An electron in a tetragonal nanocrystal with 20 facets

In nm, the crystal is cut out by x ≤ 2, x + y + z ≤ 3 and x + 2z ≤ 3, with their images under all sign changes and the exchange of x and y. Bound the lowest eigenvalue λ of the continuum −∇² with hard walls, and the confinement energy 38.1λ/m meV for an effective mass of m = 0.04 electron masses.

Bounds are rounded outwards (lower ones down, upper ones up). Gaps, percentages and energies in meV come from the printed bounds.

facet | copies | corners | area | distance from (0, 0, 0) | copies×area/distance
x = 2 | 4 | (2, −1/2, −1/2), (2, 1/2, −1/2), (2, 1, 0), (2, 1/2, 1/2), (2, −1/2, 1/2), (2, −1, 0) | 3/2 | 2 | 3
x + y + z = 3 | 8 | (2, 1, 0), (1, 2, 0), (1/2, 2, 1/2), (1, 1, 1), (2, 1/2, 1/2) | √3 | √3 | 8
x + 2z = 3 | 8 | (1, −1, 1), (2, −1/2, 1/2), (2, 1/2, 1/2), (1, 1, 1), (0, 0, 3/2) | 5√5/4 | 3√5/5 | 50/3

The volume is 4 + 8 + 10 = 22, and a ball of that volume has a lower level (Faber–Krahn), so λ ≥ 3.266. A trial state that is constant on scaled copies of the surface gives λ ≤ π²Σ(area/distance)/(3×volume) ≈ π²×27.667/(3×22.000), at most 4.138.

The section at height z or −z has the area S = 14 − 4z − 2z² for 0 ≤ z ≤ 1/2, 18 − 12z − 2z² for 1/2 ≤ z ≤ 1 and 36 − 48z + 16z² for 1 ≤ z ≤ 3/2. By Faber–Krahn in the plane it costs at least V = (2.4048255…)²π/S, so the lowest level of −f″ + Vf is a lower bound. With each slab's least V, integrate −f″ + Vf = 2.93f downwards from f(3/2) = 0:

down to z | largest S | V ≥ | −f′/f
1.4 | 0.1600 | 113 | 13.4
1.3 | 0.6400 | 28.3 | 7.04
1.2 | 1.440 | 12.6 | 4.74
1.1 | 2.560 | 7.09 | 3.51
1 | 4.000 | 4.54 | 2.72
0.9 | 5.580 | 3.25 | 2.16
0.8 | 7.120 | 2.55 | 1.75
0.7 | 8.620 | 2.10 | 1.42
0.6 | 10.08 | 1.80 | 1.14
0.5 | 11.50 | 1.57 | 0.901
0.4 | 12.08 | 1.50 | 0.694
0.3 | 12.62 | 1.43 | 0.508
0.2 | 13.12 | 1.38 | 0.335
0.1 | 13.58 | 1.33 | 0.169
0 | 14.00 | 1.29 | 0.0036

With no node and f still growing at the middle, λ ≥ 2.93. Among states even under x → −x, y → −y and z → −z, Liu's Crouzeix–Raviart bound (10728 faces) puts the first two levels above 3.52 and 8.71. Given the second, Lehmann–Goerisch turns each Ritz upper bound into a lower one, here with polynomials on 92 tetrahedra:

degree | functions | lower | upper | gap/upper | time
2 | 126 | 3.679 | 3.765 | 2.3% | 20 ms
3 | 419 | 3.7136 | 3.7176 | 0.11% | 50 ms
4 | 988 | 3.71506 | 3.71600 | 0.025% | 0.1 s
6 | 3322 | 3.71548 | 3.71564 | 0.0043% | 0.6 s

With 3.71548 ≤ λ ≤ 3.71564, the energy is 3538.99 to 3539.15 meV, of which Faber–Krahn proves 88% and the slices 79%. The lowest level that is odd under x → −x lies in [6.5675, 6.5701], by the same method, so it is 2716.3 to 2719.1 meV higher. The lowest level that is odd under z → −z lies in [9.4961, 9.5006], by the same method, so it is 5505.8 to 5510.4 meV higher.